Lowest level of a polyomino of 16 squares with free and hard walls

· · A · ·
B C D E F
G · H I J
K L M N ·
· · O P ·

In the union of these 16 unit squares, a particle has the energy ∫|∇ψ|² + ∮αψ², so that ∂ψ/∂n + αψ = 0 on the boundary. Here α = ∞ (hard, ψ = 0) along the bottom of C; and α = 0 (free, or Neumann) on every other wall. Bound the lowest eigenvalue λ, in the continuum. Where is the coarse lower bound's slack?

Bounds are rounded outwards (lower ones down, upper ones up). Gaps come from the printed bounds.

Along a straight run of squares, the energy per unit probability is at least the lowest level of an interval with the same length and end coefficients.

direction | runs | length | α at the ends | level ≥
along x | A, G | 1 | 0, 0 | 0
along x | BCDEF | 5 | 0, 0 | 0
along x | HIJ | 3 | 0, 0 | 0
along x | KLMN | 4 | 0, 0 | 0
along x | OP | 2 | 0, 0 | 0
along y | ADHMO | 5 | 0, 0 | 0
along y | BGK | 3 | 0, 0 | 0
along y | C | 1 | 0, ∞ | 2.4674
along y | EINP | 4 | 0, 0 | 0
along y | FJ | 2 | 0, 0 | 0
along y | L | 1 | 0, 0 | 0

No square's two runs are cheaper than A's, so slicing gives only λ ≥ 0.

From above, try a piecewise bilinear ψ with these corner values:

 ·  ·  8  7  ·  ·
 2  2  6  9 14 15
 4  0  0 11 14 15
 7  9 12 13 15 15
 9 10 14 16 16  ·
 ·  · 16 17 17  ·

Summed over A to P, ∫|∇ψ|² = (22 + 40 + 136 + 382 + 106 + 6 + 258 + 610 + 52 + 4 + 28 + 88 + 52 + 34 + 28 + 6)/6 = 926/3 and ∫ψ² = (2032 + 160 + 208 + 1696 + 5236 + 7572 + 1020 + 3196 + 6346 + 7834 + 2770 + 4600 + 6832 + 8116 + 8944 + 9804)/36 = 38183/18. So λ ≤ 5556/38183 ≤ 0.1456.

Hersch's method gives each shared edge its own number p, and adds p∫ψ² over that edge to the energy on one side and −p∫ψ² on the other, which changes nothing in total. Each square then separates into intervals with these Robin coefficients at their ends (α at walls), and λ is at least the lowest square's level. The table gives each interval's two coefficients and its ground state, with rounded constants and coordinates measured within the square, and adds up the exact levels, each rounded down.

square | x ends: ground state | y ends: ground state | level ≥
A | (0, 0): 1 | (0.06, 0): cos(0.243(1−y)) | 0.0588
B | (0, 0.77): cos(0.779x) | (−0.46, 0): cosh(0.735(1−y)) | 0.6073 − 0.5400 = 0.0673
C | (−0.77, −1.18): cosh(1.55x − 0.55) | (∞, 0): sin(πy/2) | −2.3957 + 2.4674 = 0.0717
D | (1.18, −0.23): sin(0.715x + 0.54) | (−0.35, −0.06): cosh(0.670(1−y) − 0.090) | 0.5109 − 0.4486 = 0.0623
E | (0.23, −0.08): cos(0.354x − 0.58) | (−0.06, 0): cosh(0.247(1−y)) | 0.1252 − 0.0613 = 0.0639
F | (0.08, 0): cos(0.279(1−x)) | (−0.02, 0): cosh(0.142(1−y)) | 0.0779 − 0.0202 = 0.0577
G | (0, 0): 1 | (−0.27, 0.46): sin(0.249(1−y) + 0.50) | 0.0618
H | (0, −0.14): cosh(0.383x) | (−0.09, 0.35): cos(0.458y + 0.19) | −0.1468 + 0.2100 = 0.0632
I | (0.14, −0.04): cos(0.302x − 0.43) | (−0.08, 0.06): cosh(0.158(1−y) + 0.40) | 0.0913 − 0.0250 = 0.0663
J | (0.04, 0): cos(0.199(1−x)) | (0, 0.02): cos(0.141y) | 0.0394 + 0.0198 = 0.0592
K | (0, −0.17): cosh(0.424x) | (0, 0.27): cos(0.497y) | −0.1801 + 0.2473 = 0.0672
L | (0.17, −0.09): cos(0.251x − 0.60) | (0, 0): 1 | 0.0630
M | (0.09, −0.03): cos(0.237x − 0.36) | (−0.08, 0.09): sin(0.0528(1−y) + 0.53) | 0.0561 + 0.0027 = 0.0588
N | (0.03, 0): cos(0.172(1−x)) | (−0.04, 0.08): cos(0.191y + 0.21) | 0.0297 + 0.0363 = 0.0660
O | (0, −0.02): cosh(0.142x) | (0, 0.08): cos(0.279y) | −0.0202 + 0.0779 = 0.0577
P | (0.02, 0): cos(0.141(1−x)) | (0, 0.04): cos(0.199y) | 0.0198 + 0.0394 = 0.0592

Hence λ ≥ 0.0577, set by F and O. Subdividing tightens this. Each row below uses the optimal p on its grid for the lower bound, and Rayleigh–Ritz with piecewise biquadratic functions for the upper one. Graded parts grow as 1:3:5:… from both ends.

parts per side | numbers p | functions | lower | upper | gap/upper | time
1 | 20 | 85 | 0.0618 | 0.1177 | 47% | 6 ms
2 equal | 104 | 299 | 0.0734 | 0.1099 | 33% | 20 ms
4 graded | 464 | 1111 | 0.0862 | 0.1027 | 16% | 40 ms
8 graded | 1952 | 4271 | 0.0927 | 0.0998 | 7.1% | 0.2 s
16 graded | 8000 | 16735 | 0.0957 | 0.0987 | 3.0% | 0.7 s

With undivided squares, the best p makes all 16 levels equal, and their Lagrange multipliers act as probabilities. On the best trial state the 16 inequalities have a total slack of 0.0987 − 0.0618 ≈ 0.037. The shares, uncertified, are:

square | multiplier | trial probability | slack
P | 9.7% | 11.2% | 0.1%
O | 9.5% | 10.6% | 0.6%
N | 8.9% | 9.9% | 0.5%
J | 8.6% | 9.5% | 0.2%
F | 8.4% | 9.0% | 0.2%
M | 8.3% | 8.6% | 1.1%
I | 7.8% | 8.1% | 1.3%
E | 7.0% | 6.9% | 2.0%
L | 6.8% | 6.5% | 2.3%
H | 6.4% | 5.5% | 33.0%
K | 5.2% | 4.4% | 0.7%
A | 3.8% | 3.4% | 3.2%
D | 3.9% | 3.2% | 21.5%
G | 3.2% | 2.0% | 12.8%
B | 1.6% | 0.7% | 6.9%
C | 0.9% | 0.5% | 13.6%